Which solvable potential comes closest to the Deutsch potential?

In the continuum in three dimensions, H = −½∇² + V(r) in atomic units, with V(r) = −(1 − e^(−2r))/r. With n radial nodes, bound the levels (n = 0, ℓ = 0), (n = 1, ℓ = 0), (n = 0, ℓ = 2) and (n = 1, ℓ = 1) by pointwise comparison with solvable potentials. Errors, in brackets, are relative to the binding energy.

Bounds are rounded outwards (lower ones down, upper ones up). Errors and the gap come from the printed numbers.

Let U be V plus the centrifugal term. If U − W ≥ c everywhere, min–max puts each level above c plus W's level, and U − W ≤ c puts it below. Each c is proved in interval arithmetic, for rounded parameters. Only some of the forms tried are listed. On each side the last is the best, leaving aside any that barely improves on a simpler one. Errors are measured from the middle of the node count's interval.

For n = 0, ℓ = 0, U = −(1 − e^(−2r))/r, and a validated node count gives −0.3443 < E < −0.3442.
- The Coulomb form, W = ½[s(s − 1)/r² − b/r], has the level ½[−b²/(2n + 2s)²]. With s = 1 and b = 1.5: W = −0.75/r and U − W ≥ −0.1355, tightest at r ≈ 1.3. Adding ½[−(1.5/2)²] ≈ −0.2813 gives E ≥ −0.417 (21%).
- The Pöschl–Teller form, W = ½[α²s(s − 1)/sinh²(αr) − α²b(b + 1) sech²(αr)], has the level ½[−α²(b − s − 2n)²] if b > s + 2n. With α = 0.68, s = 0.88 and b = 1.51: W = −0.02441472/sinh²(0.68r) − 0.87627112 sech²(0.68r) and U − W ≥ −0.285, tightest at r ≈ 0.56 and 2.4. Adding ½[−(0.68·0.63)²] ≈ −0.0918 gives E ≥ −0.377 (9.5%).
- From below, the search found no gain from moving s away from 1 in the Coulomb form.
- The oscillator form, W = ½[s(s − 1)/r² + b²r²], has the level ½[b(4n + 2s + 1)]. With s = 1 and b = 0.265: W = 0.0351125r² and U − W ≤ −0.6154, tightest at r ≈ 2.4. Adding ½[0.265·3] ≈ 0.3975 gives E ≤ −0.217 (37%).
- Pöschl–Teller, with α = 0.41, s = 1 and b = 2.8: W = −0.894292 sech²(0.41r) and U − W ≤ 0.0015, tightest at r ≈ 1.8 and ∞. Adding ½[−(0.41·1.8)²] ≈ −0.2723 gives E ≤ −0.270 (22%).
- Kratzer, with s = 1.39 and b = 2.31: W = 0.27105/r² − 1.155/r and U − W ≤ 0.0227, tightest at r ≈ 0.79 and 3.3. Adding ½[−(2.31/2.78)²] ≈ −0.3452 gives E ≤ −0.322 (6.5%).
- From above, the search found no gain from moving s away from 1 in the oscillator form.
The gap is 16%. This is how far the two best curves lie from U:
r | 0.47 | 1 | 1.9 | 3.3 | 5
probability inside r | 2% | 14% | 49% | 86% | 98%
Pöschl–Teller, below | 0.0120 | 0.0354 | 0.0078 | 0.0220 | 0.0890
Kratzer, above | 0.0888 | 0.0034 | 0.0044 | 0.0002 | 0.0025

For n = 1, ℓ = 0, U = −(1 − e^(−2r))/r, and a validated node count gives −0.10407 < E < −0.10406.
- Pöschl–Teller, with α = 0.36, s = 0.77 and b = 3.13: W = −0.01147608/sinh²(0.36r) − 0.83766312 sech²(0.36r) and U − W ≥ −0.1231, tightest at r ≈ 0.60 and 6.3. Adding ½[−(0.36·0.36)²] ≈ −0.0084 gives E ≥ −0.132 (27%).
- Coulomb, with s = 1 and b = 1.99: W = −0.995/r and U − W ≥ −0.0012, tightest at r ≈ 3.7. Adding ½[−(1.99/4)²] ≈ −0.1238 gives E ≥ −0.125 (20%).
- Oscillator, with s = 1 and b = 0.0233: W = 0.000271445r² and U − W ≤ −0.1223, tightest at r ≈ 12. Adding ½[0.0233·7] ≈ 0.0816 gives E ≤ −0.040 (62%).
- Pöschl–Teller, with α = 0.091, s = 1 and b = 6.53: W = −0.20359211145 sech²(0.091r) and U − W ≤ 0.0003, tightest at r ≈ 8.5 and ∞. Adding ½[−(0.091·3.53)²] ≈ −0.0516 gives E ≤ −0.051 (51%).
- Kratzer, with s = 1.33 and b = 2.13: W = 0.21945/r² − 1.065/r and U − W ≤ 0.00482, tightest at r ≈ 6.8. Adding ½[−(2.13/4.66)²] ≈ −0.10446 gives E ≤ −0.0996 (4.3%).

For n = 0, ℓ = 2, U = −(1 − e^(−2r))/r + 3/r², and a validated node count gives −0.0555290 < E < −0.0555289.
- Pöschl–Teller, with α = 0.11, s = 1.96 and b = 3.51: W = 0.01138368/sinh²(0.11r) − 0.095772105 sech²(0.11r) and U − W ≥ −0.04249, tightest at r ≈ 5.4 and 13. Adding ½[−(0.11·1.55)²] ≈ −0.01454 gives E ≥ −0.0571 (2.8%).
- Coulomb, with s = 3 and b = 2: W = 3/r² − 1/r and U − W ≥ 0, tightest at r = ∞. Adding ½[−(2/6)²] ≈ −0.0555556 gives E ≥ −0.055556 (0.049%).
- Oscillator, with s = 3 and b = 0.0228: W = 3/r² + 0.00025992r² and U − W ≤ −0.1206, tightest at r ≈ 12. Adding ½[0.0228·7] ≈ 0.07980 gives E ≤ −0.0408 (27%).
- Pöschl–Teller, with α = 0.078, s = 3 and b = 6.88: W = 0.018252/sinh²(0.078r) − 0.1649202048 sech²(0.078r) and U − W ≤ 0.00009, tightest at r ≈ 10 and ∞. Adding ½[−(0.078·3.88)²] ≈ −0.04580 gives E ≤ −0.0457 (18%).
- Kratzer, with s = 3.09 and b = 2.1: W = 3.22905/r² − 1.05/r and U − W ≤ 0.002729, tightest at r ≈ 9.2. Adding ½[−(2.1/6.18)²] ≈ −0.057734 gives E ≤ −0.05500 (0.95%).

For n = 1, ℓ = 1, U = −(1 − e^(−2r))/r + 1/r², and a validated node count gives −0.054670 < E < −0.054669.
- Pöschl–Teller, with α = 0.16, s = 1.25 and b = 3.91: W = 0.004/sinh²(0.16r) − 0.24573568 sech²(0.16r) and U − W ≥ −0.05656, tightest at r ≈ 2.1 and 12. Adding ½[−(0.16·0.66)²] ≈ −0.00558 gives E ≥ −0.0622 (14%).
- Coulomb, with s = 2 and b = 2: W = 1/r² − 1/r and U − W ≥ 0, tightest at r = ∞. Adding ½[−(2/6)²] ≈ −0.055556 gives E ≥ −0.05556 (1.6%).
- Oscillator, with s = 2 and b = 0.0107: W = 1/r² + 0.000057245r² and U − W ≤ −0.07283, tightest at r ≈ 21. Adding ½[0.0107·9] ≈ 0.04815 gives E ≤ −0.0246 (55%).
- Pöschl–Teller, with α = 0.053, s = 2 and b = 8.64: W = 0.002809/sinh²(0.053r) − 0.1169802432 sech²(0.053r) and U − W ≤ 0.00003, tightest at r ≈ 15 and ∞. Adding ½[−(0.053·4.64)²] ≈ −0.03024 gives E ≤ −0.0302 (45%).
- Kratzer, with s = 2.13 and b = 2.07: W = 1.20345/r² − 1.035/r and U − W ≤ 0.00151, tightest at r ≈ 12. Adding ½[−(2.07/6.26)²] ≈ −0.05467 gives E ≤ −0.0531 (2.9%).

By these comparisons, the step from (n = 1, ℓ = 0) up to (n = 0, ℓ = 2) is between 0.044 and 0.070, which proves their order.